The third electron miniband of a CdTe/CdMgTe superlattice with eight layers in 30.3 nm

At zero in-plane momentum, an electron's envelope u(z) has H = −(d/dz) p (d/dz) + V, with p = (38.1/m) meV nm² for a relative mass m. These model layers repeat without end:

layer | material | d (nm) | V (meV) | m
1 | Cd0.7Mg0.3Te | 1.5 | 360 | 0.12
2 | CdTe | 7 | 0 | 0.1
3 | Cd0.7Mg0.3Te | 0.8 | 360 | 0.12
4 | CdTe | 7 | 0 | 0.1
5 | Cd0.7Mg0.3Te | 1.5 | 360 | 0.12
6 | CdTe | 6 | 0 | 0.1
7 | Cd0.7Mg0.3Te | 1.5 | 360 | 0.12
8 | CdTe | 5 | 0 | 0.1

Enclose miniband 3 for all Bloch vectors, in meV.

All bounds are rounded outwards (lower ones down, upper ones up). Widths, gaps and percentages come from the printed bounds.

A free (Neumann) cut lets u jump, so it can only lower the levels. A hard (Dirichlet) one forces u = 0, and can only raise them. Neither leaves any dependence on the Bloch vector. Cutting all eight interfaces leaves boxes with levels V + p(jπ/d)², from j = 0 if free and j = 1 if hard. Here p ≈ 317.5, 381.0, 317.5, 381.0, 317.5, 381.0, 317.5, 381.0 and pπ²/d² ≈ 1393, 76.74, 4896, 76.74, 1393, 104.5, 1393, 150.4. Rounded outwards, the free levels start 0, 0, 0, 0 and the hard ones 77, 77, 105, 151.

Cutting through the middles of layers 1, 3, 5 and 7 leaves four wells.

between layers | lowest free levels ≥ | lowest hard levels ≤
1 and 3 | 29.9, 131.4 | 56.0, 224.2
3 and 5 | 29.9, 131.4 | 56.0, 224.2
5 and 7 | 42.8, 173.8 | 67.1, 268.7
7 and 1 | 53.7 | 89.3

Sorted, these put miniband 3 in [42.8, 67.1] and miniband 4 above 53.7, which doesn't separate them.

Each level is certified by a count. A layer's solution with end values u and w gives ⟨H − E⟩ = a(u² + w²) − 2buw, where q = √(|E − V|/p), a = pq cot qd and b = pq/sin qd (hyperbolic if E < V). Adding these forms gives an exact Schur complement, a cyclic matrix in which neighbouring interfaces couple by −b (the last by +b if u is antiperiodic). So the levels below E number Σ ⌊qd/π⌋, over layers with E > V, plus that matrix's negative pivots (Wittrick–Williams).

By Floquet theory the bottom of miniband 3 is the third periodic level. At E = 52.7, with p and q unrounded in the later columns:

layer | E − V | q | qd | a | b
1 | −307.3 | 0.9838 | 1.476 | 346.81 | 150.70
2 | 52.7 | 0.3719 | 2.603 | −237.36 | 276.44
3 | −307.3 | 0.9838 | 0.787 | 475.63 | 358.68
4 | 52.7 | 0.3719 | 2.603 | −237.36 | 276.44
5 | −307.3 | 0.9838 | 1.476 | 346.81 | 150.70
6 | 52.7 | 0.3719 | 2.231 | −110.13 | 179.46
7 | −307.3 | 0.9838 | 1.476 | 346.81 | 150.70
8 | 52.7 | 0.3719 | 1.860 | −42.10 | 147.82

From the interface before layer 1, the diagonal is 304.71, 109.45, 238.27, 238.27, 109.45, 236.68, 236.68, 304.71 and the corner entry −147.82. These rounded entries have pivots 305, 34.9, −1950, 304, −142, 397, 156, 3.8, of the same signs as the exact ones, so the count is 0 + 2 = 2 and the bottom is above 52.7.

The top of miniband 3 is the third antiperiodic level. At E = 55.9:

layer | E − V | q | qd | a | b
1 | −304.1 | 0.9787 | 1.468 | 345.56 | 151.20
2 | 55.9 | 0.3830 | 2.681 | −294.32 | 328.52
3 | −304.1 | 0.9787 | 0.783 | 474.84 | 359.05
4 | 55.9 | 0.3830 | 2.681 | −294.32 | 328.52
5 | −304.1 | 0.9787 | 1.468 | 345.56 | 151.20
6 | 55.9 | 0.3830 | 2.298 | −129.93 | 195.40
7 | −304.1 | 0.9787 | 1.468 | 345.56 | 151.20
8 | 55.9 | 0.3830 | 1.915 | −52.35 | 155.04

From the interface before layer 1, the diagonal is 293.21, 51.24, 180.52, 180.52, 51.24, 215.63, 215.63, 293.21 and the corner entry 155.04. These rounded entries have pivots 293, −26.7, 4218, 150, −668, 250, 62.8, −6.5, of the same signs as the exact ones, so the count is 0 + 3 = 3 and the top is below 55.9.

Bisecting on the same count gives the levels for each choice of cut:

cut at | bottom ≥ | top ≤ | excess over the last row's width | time
every interface | 0 | 105 | 3320% | –
every barrier | 42.8 | 67.1 | 692% | 0.6 s
middle of layer 1 only | 52.47 | 56.29 | 24% | 0.1 s on average
middle of layer 2 only | 48.7 | 71.0 | 626% | –
middle of layer 3 only | 51.80 | 56.39 | 50% | –
middle of layer 4 only | 51.6 | 72.2 | 571% | –
middle of layer 5 only | 47.78 | 56.64 | 189% | –
middle of layer 6 only | 49.8 | 69.5 | 542% | –
middle of layer 7 only | 52.12 | 61.51 | 206% | –
middle of layer 8 only | 52.33 | 56.45 | 34% | –
no cut | 52.78 | 55.85 | – | 0.1 s

The free cut in layer 5 loses about 5.0 at the bottom. Adding γu² just after it and subtracting γu² just before it changes nothing in the uncut crystal, but makes the bound 52.12 at γ = 400, 52.78 at γ = 810 and 52.45 at γ = 1600 meV nm. These γ are chosen from the uncut crystal's edge state, as about half, once and twice its p(du/dz)/u ≈ 808 there.

With no cut, the bottom is also at most 52.79 and the top at least 55.84, so the width lies in [3.05, 3.07]. Miniband 2 ends in [47.76, 47.77], so the gap below lies in [5.01, 5.03]. Miniband 4 starts in [72.20, 72.21], so the gap above lies in [16.35, 16.37].